Closing an energy window from both sides: one C–O σ bond and one C≡N bond of the molecule N#COC#N with its C2–O and O–C4 bonds stretched to 3.25 Å

The molecule C₂N₂O (SMILES N#COC#N, with its heavy atoms numbered from the left), with its C2–O and O–C4 bonds stretched from 1.29 to 3.25 Å. It lies in the yz plane. Bond lengths in Å: N1–C2 1.14. We keep 8 electrons in 8 atom-centred combinations of RHF/6-31G orbitals, and freeze the other 26. They are 1 = sp(N1→C2), 2 = sp(C2→N1), 3 = sp(C2→O), 4 = p(O→C2), 5 = p(N1), 6 = p(C2), 7 = px(N1), 8 = px(C2).

H = Σ h_pq E_pq + ½ Σ (pq|rs)(E_pq E_rs − δ_qr E_ps), where E_pq = a_p†a_q + b_p†b_q, and a and b annihilate up and down electrons. Our bounds are for this finite model, defined by these rounded integrals, with h_pq = h_qp, (pq|rs) = (qp|rs) = (rs|pq) and all others zero. Repulsion integrals under 4 were replaced by their mean field. All energies are in millihartree.
h11 = −4206, h22 = −3832, h33 = −3360, h44 = −1823, h55 = −3570, h66 = −3470, h77 = −3570, h88 = −3470, h12 = −916, h13 = 175, h14 = 42, h23 = −77, h24 = 8, h34 = 41, h35 = −1, h36 = 1, h56 = −158, h78 = −158
(11|11) = 1025, (11|22) = 620, (11|33) = 377, (11|44) = 149, (11|55) = 761, (11|66) = 455, (11|77) = 761, (11|88) = 455, (22|22) = 813, (22|33) = 529, (22|44) = 163, (22|55) = 468, (22|66) = 638, (22|77) = 468, (22|88) = 638, (33|33) = 669, (33|44) = 202, (33|55) = 307, (33|66) = 563, (33|77) = 307, (33|88) = 563, (44|44) = 735, (44|55) = 140, (44|66) = 172, (44|77) = 140, (44|88) = 172, (55|55) = 760, (55|66) = 374, (55|77) = 682, (55|88) = 365, (66|66) = 640, (66|77) = 365, (66|88) = 573, (77|77) = 760, (77|88) = 374, (88|88) = 640
(12|12) = 19, (13|13) = 24, (15|15) = 90, (17|17) = 90, (23|23) = 19, (25|25) = 5, (26|26) = 93, (27|27) = 5, (28|28) = 93, (36|36) = 73, (38|38) = 73, (56|56) = 5, (57|57) = 39, (68|68) = 34, (78|78) = 5
(11|12) = 18, (11|13) = −95, (11|14) = −12, (11|23) = −8, (11|24) = 4, (11|34) = −11, (11|56) = −6, (11|78) = −6, (22|12) = 47, (22|13) = −22, (22|14) = −6, (22|23) = −16, (22|24) = 12, (22|34) = −9, (33|13) = 49, (33|23) = −34, (33|24) = 6, (33|34) = −6, (33|56) = −14, (33|78) = −14, (44|13) = 11, (44|23) = −9, (44|34) = −6, (55|12) = −5, (55|13) = −64, (55|14) = −8, (55|23) = 6, (55|34) = −12, (55|56) = −13, (55|78) = −12, (66|12) = 19, (66|13) = 11, (66|14) = −5, (66|24) = 9, (66|34) = −7, (66|56) = −5, (66|78) = −5, (77|12) = −5, (77|13) = −64, (77|14) = −8, (77|23) = 6, (77|34) = −12, (77|56) = −12, (77|78) = −13, (88|12) = 19, (88|13) = 11, (88|14) = −5, (88|24) = 9, (88|34) = −7, (88|56) = −5, (88|78) = −5
(12|13) = −5, (12|56) = 6, (12|78) = 6, (13|23) = −6, (15|16) = 6, (15|25) = 5, (15|26) = 28, (15|35) = −5, (15|36) = 8, (15|45) = −10, (16|26) = 8, (16|36) = 7, (17|18) = 6, (17|27) = 5, (17|28) = 28, (17|37) = −5, (17|38) = 8, (17|47) = −10, (18|28) = 8, (18|38) = 7, (25|26) = 12, (25|36) = 4, (26|35) = −5, (26|36) = 48, (27|28) = 12, (27|38) = 4, (28|37) = −5, (28|38) = 48, (35|36) = −8, (37|38) = −8, (56|78) = 4, (57|68) = 5

We want a narrow window on the energy E of the lowest singlet. Is the lower bound or the trial state more at fault? The variational 2-RDM (two-electron reduced density matrix) lower bound, or bootstrap, is a semidefinite program. Its unknowns are the one- and two-body moments (expectation values), and it minimizes ⟨H⟩ under conditions that the true state meets. The moments that it finds, the minimizer, need not be those of any state. They can be taken real, and averaged over spin rotations and the changes of orbitals' signs that leave H unchanged. We start with the sum rules ⟨N⟩ = 8, ⟨E_pq N⟩ = 8⟨E_pq⟩ and ⟨S²⟩ = 0, and with ⟨O†O⟩ ≥ 0 for every O that removes two electrons (the P condition), adds two (Q) or moves one (G). At each step we try further conditions, going on to larger ones, up to a limit, if none gains much. We shortlist them by their results, and from that list keep the cheapest that gains at least two thirds as much as the best. We then try some larger trial states, and take the smallest that would gain more than that condition did. As if full CI were out of reach, we allow at most 1499 coefficients.

For orbital 1, say, α1 = a1†a1, β1 = b1†b1, α1′ = 1 − α1, n1 = E11, q1 = n1 − 1, S1 is its spin, and s1 projects on single occupation. A configuration lists the number of electrons in each orbital. The upper bound comes from a cheap configuration-interaction (CI) trial state, here CI with a fixed number of electrons in each group of orbitals (2 in {1,2}, 2 in {3,4}, 2 in {5,6}, 2 in {7,8}), at −18054.496. Its main configurations, with their weights rounded down, are 11111111 23.2%, 20111111 12.4%, 02111111 7.4%, 11111120 6.8%, 11112011 6.8%, 11110211 4.2%. We pair the orbitals whose charges are most anticorrelated in the minimizer, and later add configurations in order of their gains in perturbation theory. Numbers are computed in floating point unless they are called proved. Proved bounds are rounded outwards. Unproved energies and gains can be off by 1 in their last digit, as we round them so that they add up. Working uses the printed numbers, an expectation value given without working uses the unrounded moments, and a 0 may be a small number rounded.

Step 1. P, Q and G give −18100.445, which leaves a gap of 45.949. We show a few of the moments, rounded, in units of 10⁻⁴. We mostly pick ones that differ a lot from the trial state's, or that a test below depends on.
moment | meaning | trial state | minimizer
q3 | excess electrons in sp(C2→O) | 11 | 977
q6 | excess electrons in p(C2) | −532 | −906
s3 | sp(C2→O) singly occupied | 9913 | 8830
s5 | p(N1) singly occupied | 6479 | 6615
q3q4 | excess electrons in sp(C2→O) times excess electrons in p(O→C2) | −87 | −211
S2·S3 | spin correlation of sp(C2→N1) and sp(C2→O) | 94 | −223
E32 | an electron from sp(C2→N1) to sp(C2→O) | 0 | 1188
Against the trial state, the minimizer changes the terms of H that move no electrons by −38.01. Among the others, it saves most on moving an electron from sp(C2→N1) to sp(C2→O) (−38.44).

Erdahl's T1 condition is ⟨O†O + OO†⟩ ≥ 0 for any sum O of products of three annihilators. The three-body terms cancel. T2 is like T1, but for products of a creator followed by two annihilators. The negative eigenvalues of the whole T1 matrix, over spin orbitals, add up to −6915 in those units, with most weight on products of the orbitals 356 (5%), 378 (5%), 346 (5%) and 348 (5%). Those of T2 add up to −22907, led by 3†34 (4%), 6†56 (2%), 8†78 (2%) and 6†78 (1%).

To find the numbered tests, we scan thousands of simple inequalities at the minimizer, and pick a few that it breaks, favouring short ones with a large estimated gain.

(1) An odd number of electrons in sp(N1→C2), sp(C2→N1) and sp(C2→O) leaves a net spin. With Y = q1 + q2 + q3 + 2 q4 and T = S1 + S2 + S3, Y + 2Tz is odd, so its square is at least 1, and averaging over rotations gives 3Y² + 4T² ≥ 3.
⟨Y²⟩ = ⟨7 − s1 − s2 − s3 − 4 s4 + 2 q1q2 + 2 q1q3 + 4 q1q4 + 2 q2q3 + 4 q2q4 + 4 q3q4⟩ = 70000 − 5490 − 5454 − 8830 − 4(9867) + 2(−4443) + 2(67) + 4(−10) + 2(−147) + 4(−10) + 4(−211) = 788
⟨T²⟩ = ⟨¾ s1 + ¾ s2 + ¾ s3 + 2 S1·S2 + 2 S1·S3 + 2 S2·S3⟩ = ¾(5490) + ¾(5454) + ¾(8830) + 2(−4028) + 2(150) + 2(−223) = 6628.5
⟨3Y² + 4T² − 3⟩ = 3(788) + 4(6628.5) − 30000 = −1122, which is impossible. The trial state gives 205. Mixing in 1122/1327 ≈ 85% of the trial state would repair it, so alone it can close at most that much of the gap.

(2) X = −q5 − q6, or 2 less the electrons in p(N1) and p(C2), takes integer values, so X² ≥ X.
⟨X⟩ = ⟨−q5 − q6⟩ = −409 − (−906) = 497
⟨X²⟩ = ⟨2 − s5 − s6 + 2 q5q6⟩ = 20000 − 6615 − 6423 + 2(−3348) = 266
⟨½X(X − 1)⟩ = ½(266) − ½(497) = −115.5, which is impossible. The trial state gives 0.

Three sets in braces give the orbitals for each of O's three factors. Doublet or quartet limits O to that spin. We can ask that a few orbitals have a positive reduced density matrix, with only the electron numbers and spins that the other orbitals can complete. Its higher moments are new unknowns, shared with any other condition on those orbitals.
A condition's cost is its number of Lagrange multipliers: one for an equation or inequality, and r(r + 1)/2 for each spin block with r rows, which makes 6304 for P, Q and G. Its least eigenvalue is that of its matrix at the current minimizer, in the moments' units, with a row for each distinct product of operators. Its gain is the rise in the bound when we add it and solve again. A density matrix has a row for each allowed state. Higher moments are chosen to make the least eigenvalue as large as possible, even where kept conditions share them.
To search for good orbitals for a type of condition, we estimate the gains of many choices, solve with up to three of the most promising, and list the best. Other candidates may just take the orbitals of a numbered test. In all we solve with 10 conditions, and list 6.
condition | cost | least eigenvalue | gain
(1) alone | 1 | – | 0.329
(2) alone | 1 | – | 0.239
density matrix of {3,5,6} | 105 | −14 | 3.098
doublet T2 on {7,8}†{3,5,6}{3,5,6} | 171 | −128 | 1.293
quartet T2 on {3,7,8}†{3,7,8}{4,7,8} | 171 | −132 | 1.050
T2 on {7,8}†{3,5,6}{3,5,6} | 192 | −128 | 1.293
We keep the density matrix of {3,5,6}, and the gap falls to 42.851.

We can also lower the upper bound. The trial state has 150 coefficients, one for each spin-adapted configuration, and we try some with more.
trial state | coefficients | fall in energy
the same CI with 12011111, 10211111 and 21011111 added | 165 | 3.182
CI with at most two singly occupied orbitals | 630 | −889.712
CISD (up to two electrons moved from 11111111) | 1134 | −91.773
multireference CISD (up to two electrons moved from 11111111, 20111111 or 02111111) | 1314 | 12.516
We move to the same CI with 12011111, 10211111 and 21011111 added, at −18057.678, and the gap falls to 39.669.

Step 2.
moment | meaning | trial state | minimizer
q3 | excess electrons in sp(C2→O) | 6 | 763
q8 | excess electrons in px(C2) | −523 | −838
s3 | sp(C2→O) singly occupied | 9898 | 9057
S3·S8 | spin correlation of sp(C2→O) and px(C2) | 871 | 992
E32 | an electron from sp(C2→N1) to sp(C2→O) | 227 | 1196

The negative eigenvalues of T1 add up to −5841, led by 378 (7%), 356 (5%), 348 (4%) and 344 (4%). Those of T2 add up to −21416, led by 3†34 (3%), 8†78 (2%), 4†34 (2%) and 4†38 (1%).

(3) This tests the spins and occupations of sp(C2→O), p(O→C2) and px(C2) with the T2 operators u = b3†a3a4, v = b8†a4a8 and w = b5†a4a5, writing (u,v) for ⟨u†v + vu†⟩.
(u,u) = ⟨α3β3′α4 + α3′β3α4′⟩ = ⟨½ s3 + ⅔ S3·S4⟩ = ½(9057) + ⅔(−6558) = 156.5
(v,v) = ⟨α4α8β8′ + α4′α8′β8⟩ = ⟨½ s8 + ⅔ S4·S8⟩ = ½(6449) + ⅔(−1118) ≈ 2479
(w,w) = ⟨α4α5β5′ + α4′α5′β5⟩ = ⟨½ s5 + ⅔ S4·S5⟩ = ½(6451) + ⅔(716) ≈ 3703
(u,v) = ⟨a3†b8†b3a8⟩ = ⟨−⅔ S3·S8⟩ = −⅔(992) ≈ −661
(u,w) = ⟨a3†b5†b3a5⟩ = ⟨−⅔ S3·S5⟩ = −⅔(−1078) ≈ 719
(v,w) = ⟨−a5†b8†b5a8⟩ = ⟨⅔ S5·S8⟩ = ⅔(−653) ≈ −435
For O = 7u + 2v − w, (O,O) = 49(156.5) + 4(2479) + 3703 + 28(−661) − 14(719) − 4(−435) = −5546.5, which is impossible. The trial state gives 1473. So alone it can close at most 5546.5/7019.5 ≈ 79% of the gap.

(4) X = −q7 − q8, or 2 less the electrons in px(N1) and px(C2), takes integer values, so X² ≥ X.
⟨X⟩ = ⟨−q7 − q8⟩ = −447 − (−838) = 391
⟨X²⟩ = ⟨2 − s7 − s8 + 2 q7q8⟩ = 20000 − 6587 − 6449 + 2(−3361) = 242
⟨½X(X − 1)⟩ = ½(242) − ½(391) = −74.5, which is impossible. The trial state gives 0.

We solve with 12 conditions, and list 8.
condition | cost | least eigenvalue | gain
(4) alone | 1 | – | 0.057
(3) alone | 1 | – | 0.630
density matrix of {3,7,8} | 105 | −16 | 3.289
doublet T2 on {7,8}†{3,5,6}{3,5,6} | 171 | −70 | 0.382
T2 on {3,7,8}†{4}{3,7,8} | 216 | −128 | 1.242
T2 on {3,5,8}†{4}{3,5,8} | 216 | −111 | 0.680
doublet T2 on {1,2,3,8}†{7,8}{3,7,8} | 528 | −100 | 1.489
quartet T2 on {3,5,7,8}†{3,5,7,8}{4,5,7,8} | 820 | −177 | 1.770
We keep the density matrix of {3,7,8}, and the gap falls to 36.380.

trial state | coefficients | fall in energy
the same CI with 10211120, 10212011, 21010211 and 21011102 added | 173 | 2.658
the same CI with 10211120, 10212011, 21010211, 21011102, 12010211, 12011102, 01211111, 22111100 and 22110011 added | 186 | 5.893
multireference CISD (up to two electrons moved from 11111111 or 20111111) | 1224 | −47.565
multireference CISD (up to two electrons moved from 11111111, 20111111 or 02111111) | 1314 | 9.334
We move to the same CI with 10211120, 10212011, 21010211, 21011102, 12010211, 12011102, 01211111, 22111100 and 22110011 added, at −18063.571, and the gap falls to 30.487.

Step 3.
moment | meaning | trial state | minimizer
q3 | excess electrons in sp(C2→O) | 1 | 632
s3 | sp(C2→O) singly occupied | 9859 | 9207
S2·S4 | spin correlation of sp(C2→N1) and p(O→C2) | −53 | 161
E32 | an electron from sp(C2→N1) to sp(C2→O) | 545 | 1216
E85E76 | electrons from p(N1) to px(C2) and from p(C2) to px(N1) | 1 | 546
Against the trial state, the minimizer changes the terms of H that move no electrons by −23.30. Among the others, it saves most on moving an electron from sp(C2→N1) to sp(C2→O) (−22.80).

The negative eigenvalues of T1 add up to −4027, led by 344 (7%), 378 (5%), 356 (5%) and 123 (4%). Those of T2 add up to −14207, led by 3†34 (3%), 4†34 (3%), 4†56 (2%) and 4†78 (2%).

(5) This tests the amplitude for moving two electrons from p(N1) and p(C2) to px(N1) and px(C2) with the T2 operators u = b4†a5a6, v = b4†a7a8 and w = b4†a1a2.
(u,u) = ⟨β4′α5α6 + β4α5′α6′⟩ = ⟨¼ − ¼ q4q5 − ¼ q4q6 + ¼ q5q6 + ⅓ S4·S5 + ⅓ S4·S6 + ⅓ S5·S6⟩ = 8
(v,v) = ⟨β4′α7α8 + β4α7′α8′⟩ = ⟨¼ − ¼ q4q7 − ¼ q4q8 + ¼ q7q8 + ⅓ S4·S7 + ⅓ S4·S8 + ⅓ S7·S8⟩ = 8
(w,w) = ⟨α1α2β4′ + α1′α2′β4⟩ = ⟨¼ + ¼ q1q2 − ¼ q1q4 − ¼ q2q4 + ⅓ S1·S2 + ⅓ S1·S4 + ⅓ S2·S4⟩ = 53
(u,v) = ⟨a7†a8†a6a5⟩ = ⟨⅙ E75E86 − ⅙ E85E76⟩ = −43
(u,w) = ⟨a5†a6†a2a1⟩ = ⟨⅙ E51E62 − ⅙ E61E52⟩ = −17
(v,w) = ⟨a7†a8†a2a1⟩ = ⟨⅙ E71E82 − ⅙ E81E72⟩ = −17
For O = 2u + 2v + w, (O,O) = 4(8) + 4(8) + 53 + 8(−43) + 4(−17) + 4(−17) = −363, which is impossible. The trial state gives 170.

(6) This tests the amplitude for moving an electron from sp(N1→C2) to sp(C2→O) with the T2 operators u = E41a2, v = E42a1 and w = E42a3.
(u,u) = ⟨½ + ½ q1q2 − ½ q1q4 − ½ q2q4 − 2 S1·S4⟩ = 3109
(v,v) = ⟨½ + ½ q1q2 − ½ q1q4 − ½ q2q4 − 2 S2·S4⟩ = 2467
(w,w) = ⟨½ + ½ q2q3 − ½ q2q4 − ½ q3q4 − 2 S2·S4⟩ = 4715
(u,v) = ⟨−¼ − ¼ q1q2 + ¼ q1q4 + ¼ q2q4 − S1·S2 + S1·S4 + S2·S4⟩ = 2633
(u,w) = ⟨½ E21E32 − ½ E41E34⟩ = 1246
(v,w) = ⟨½ E31q2 − ½ E31q4⟩ = −307
For O = 3u − 3v − w, (O,O) = 9(3109) + 9(2467) + 4715 − 18(2633) − 6(1246) + 6(−307) = −1813, which is impossible. The trial state gives 3391.

Braces limit O to some orbitals.
We solve with 12 conditions, and list 8.
condition | cost | least eigenvalue | gain
(6) with any coefficients | 6 | −101 | 0.312
T2 on {4}†{2}{1,3} | 13 | −37 | 0.344
doublet T2 on {4}†{1,2}{1,3,4} | 66 | −50 | 0.508
T2 on {4}†{1,2}{1,3,4} | 81 | −50 | 0.508
T2 on {4}†{1,5,7}{2,6,8} | 216 | −41 | 0.917
quartet T2 on {3,4}†{1,2,6,8}{1,3,5,7} | 465 | −122 | 1.657
quartet T2 on {3,5,7,8}†{3,5,7,8}{4,5,7,8} | 820 | −64 | 0.040
T1 on {1,2,3,4,5} | 875 | −199 | 2.264
The last addition has cut the gain of quartet T2 on {3,5,7,8}†{3,5,7,8}{4,5,7,8} from 1.770 to 0.040. We keep quartet T2 on {3,4}†{1,2,6,8}{1,3,5,7}, and the gap falls to 28.830.

trial state | coefficients | fall in energy
the same CI with 01211120, 01212011 and 21010202 added | 191 | 2.066
the same CI with 01211120, 01212011, 21010202, 10212020, 10210220, 10212002, 12010220 and 12012002 added | 196 | 3.449
multireference CISD (up to two electrons moved from 11111111, 20111111 or 02111111) | 1314 | 3.441
We move to the same CI with 01211120, 01212011 and 21010202 added, at −18065.637, and the gap falls to 26.764.

Step 4.
moment | meaning | trial state | minimizer
S1·S3 | spin correlation of sp(N1→C2) and sp(C2→O) | −27 | 183
S2·S3 | spin correlation of sp(C2→N1) and sp(C2→O) | 27 | −194
E32 | an electron from sp(C2→N1) to sp(C2→O) | 700 | 1194
E65q4 | an electron from p(N1) to p(C2), times excess electrons in p(O→C2) | −21 | −61
E63E45 | electrons from sp(C2→O) to p(C2) and from p(N1) to p(O→C2) | −754 | −1040

The negative eigenvalues of T1 add up to −2528, led by 123 (6%), 126 (5%), 128 (5%) and 344 (4%). Those of T2 add up to −10452, led by 3†34 (2%), 5†12 (2%), 7†12 (2%) and 4†12 (1%).

(7) This tests the amplitude for moving two electrons from sp(C2→O) and p(N1) to p(O→C2) and p(C2) with the T2 operators u = E54a4, v = E64a4 and w = E63a4.
(u,u) = ⟨½ − ½ s4 − ½ q4q5⟩ = 82
(v,v) = ⟨½ − ½ s4 − ½ q4q6⟩ = 59
(w,w) = ⟨½ + ½ q3q4 − ½ q3q6 − ½ q4q6 − 2 S3·S6⟩ = 3322
(u,v) = ⟨−½ E65q4⟩ = 31
(u,w) = ⟨½ E63E45⟩ = −520
(v,w) = ⟨½ E43n4 + ½ E63E46⟩ = 80
For O = 6u − 3v + w, (O,O) = 36(82) + 9(59) + 3322 − 36(31) + 12(−520) − 6(80) = −1031, which is impossible. The trial state gives 547. So alone it can close at most 1031/1578 ≈ 65% of the gap.

We solve with 10 conditions, and list 6.
condition | cost | least eigenvalue | gain
(7) alone | 1 | – | 0.027
(7) with any coefficients | 6 | −23 | 0.028
T1 on {1,2,3,4,5} | 875 | −52 | 1.828
doublet T1 on {1,2,3}{1,2,3,5}{2,3,4,5,6} | 1275 | −54 | 2.549
quartet T2 on {1,2,3,5,6} | 1275 | −33 | 1.685
T2 on {1,2,3,4}†{1,3}{1,2,3,4} | 1386 | −55 | 1.438
We keep T1 on {1,2,3,4,5}, and the gap falls to 24.936.

trial state | coefficients | fall in energy
the same CI with 10212020, 10210220 and 10212002 added | 194 | 0.967
the same CI with 10212020, 10210220, 10212002, 01212020, 12010202, 12010220, 12012002 and 10121111 added | 203 | 2.501
multireference CISD (up to two electrons moved from 11111111, 20111111 or 02111111) | 1314 | 1.375
We move to the same CI with 10212020, 10210220, 10212002, 01212020, 12010202, 12010220, 12012002 and 10121111 added, at −18068.138, and the gap falls to 22.435.

Step 5.
moment | meaning | trial state | minimizer
q3 | excess electrons in sp(C2→O) | 46 | 367
S1·S3 | spin correlation of sp(N1→C2) and sp(C2→O) | −12 | 169
S2·S3 | spin correlation of sp(C2→N1) and sp(C2→O) | 12 | −203
E32 | an electron from sp(C2→N1) to sp(C2→O) | 845 | 1199
E42 | an electron from sp(C2→N1) to p(O→C2) | −53 | −336
Against the trial state, the minimizer changes the terms of H that move no electrons by −20.85. Among the others, it saves most on moving an electron from sp(C2→N1) to sp(C2→O) (−13.88).

The negative eigenvalues of T1 add up to −2572, led by 128 (6%), 126 (5%), 344 (5%) and 123 (3%). Those of T2 add up to −9860, led by 3†34 (2%), 5†12 (1%), 7†12 (1%) and 7†18 (1%).

We solve with 8 conditions, and list 5.
condition | cost | least eigenvalue | gain
doublet T2 on {7,8}†{1,4}{3,4} | 105 | −38 | 0.050
doublet T1 on {1,2}{7,8}{1,2,3,4} | 300 | −45 | 0.784
quartet T2 on {1,2,3,4,6}†{1,5,6}{2,5,6} | 465 | −11 | 0.112
density matrix of {1,2,3,8} | 945 | −0.61 | 1.750
doublet T1 on {1,2,3}{1,2,3,5}{2,3,4,5,6} | 1275 | −44 | 1.002
We keep the density matrix of {1,2,3,8}, and the gap falls to 20.685.

trial state | coefficients | fall in energy
the same CI with 01121111, 10210211 and 10211102 added | 212 | 0.813
the same CI with 01121111, 10210211, 10211102, 21010220, 21012002, 01210220, 01212002, 12011120 and 12012011 added | 220 | 2.188
We move to the same CI with 01121111, 10210211, 10211102, 21010220, 21012002, 01210220, 01212002, 12011120 and 12012011 added, at −18070.326, and the gap falls to 18.497.

Step 6.
moment | meaning | trial state | minimizer
S1·S6 | spin correlation of sp(N1→C2) and p(C2) | −185 | −339
S2·S3 | spin correlation of sp(C2→N1) and sp(C2→O) | −11 | −120
S2·S4 | spin correlation of sp(C2→N1) and p(O→C2) | −28 | 85
E32 | an electron from sp(C2→N1) to sp(C2→O) | 1038 | 1182
E42 | an electron from sp(C2→N1) to p(O→C2) | −100 | −387

The negative eigenvalues of T1 add up to −2449, led by 126 (5%), 344 (4%), 378 (4%) and 128 (3%). Those of T2 add up to −10008, led by 3†34 (2%), 4†78 (1%), 3†78 (1%) and 4†34 (1%).

We solve with 9 conditions, and list 5.
condition | cost | least eigenvalue | gain
quartet T2 on {1,2,3,7,8}†{1,3,8}{2,3,8} | 465 | −14 | 0.046
doublet T1 on {3}{1,3,6,7}{2,3,5,6,7,8} | 528 | −24 | 0.766
T1 on {1,2,3,5,6} | 875 | −42 | 1.043
doublet T1 on {1,2,3}{1,2,3,5}{2,3,4,5,6} | 1275 | −39 | 0.913
doublet T2 on {3,5,6,7,8}†{4}{1,2,3,4,5,7,8} | 2145 | −48 | 0.210
We keep doublet T1 on {3}{1,3,6,7}{2,3,5,6,7,8}, and the gap falls to 17.731.

trial state | coefficients | fall in energy
the same CI with 00112211, 00111122, 22112000 and 22110020 added | 226 | 0.498
the same CI with 00112211, 00111122, 22112000, 22110020, 01121120, 01122011, 01210211 and 01211102 added | 234 | 0.852
We move to the same CI with 00112211, 00111122, 22112000, 22110020, 01121120, 01122011, 01210211 and 01211102 added, at −18071.178, and the gap falls to 16.879.

We stop here, at our limit of six steps.

T2′ extends T2 by letting each of its two squares add its own single annihilators, on any of the same orbitals, to O.
These six additions cost 3023. Leaving out each addition in turn would lose 0.249, 0.577, 0.370, 1.576, 2.070 and 0.766. For comparison, with the last trial state, P, Q and G would leave 12.597 with all of T1 at a cost of 15792, or 4.549 with all of T2′ at a cost of 164856.

For the conditions that we kept, the Lagrange multipliers write H as a constant plus terms with nonnegative expectation values (a sum-of-squares certificate, too long to print). Rounding them and the trial state, checking in exact arithmetic and rounding the result outwards proves −18088.057 ≤ E ≤ −18071.177.
Evaluating the certificate in the trial state shows where the remaining gap is, rounded so as to add up: 0.998 in P, 1.257 in Q, 10.064 in G, 0.079 in the density matrix of {3,5,6}, 0.192 in the density matrix of {3,7,8}, 0.289 in quartet T2 on {3,4}†{1,2,6,8}{1,3,5,7}, 0.910 in T1 on {1,2,3,4,5}, 2.215 in the density matrix of {1,2,3,8} and 0.875 in doublet T1 on {3}{1,3,6,7}{2,3,5,6,7,8}. Full CI, which is affordable here, gives −18073.953, so 2.775 of the gap is the trial state's own error.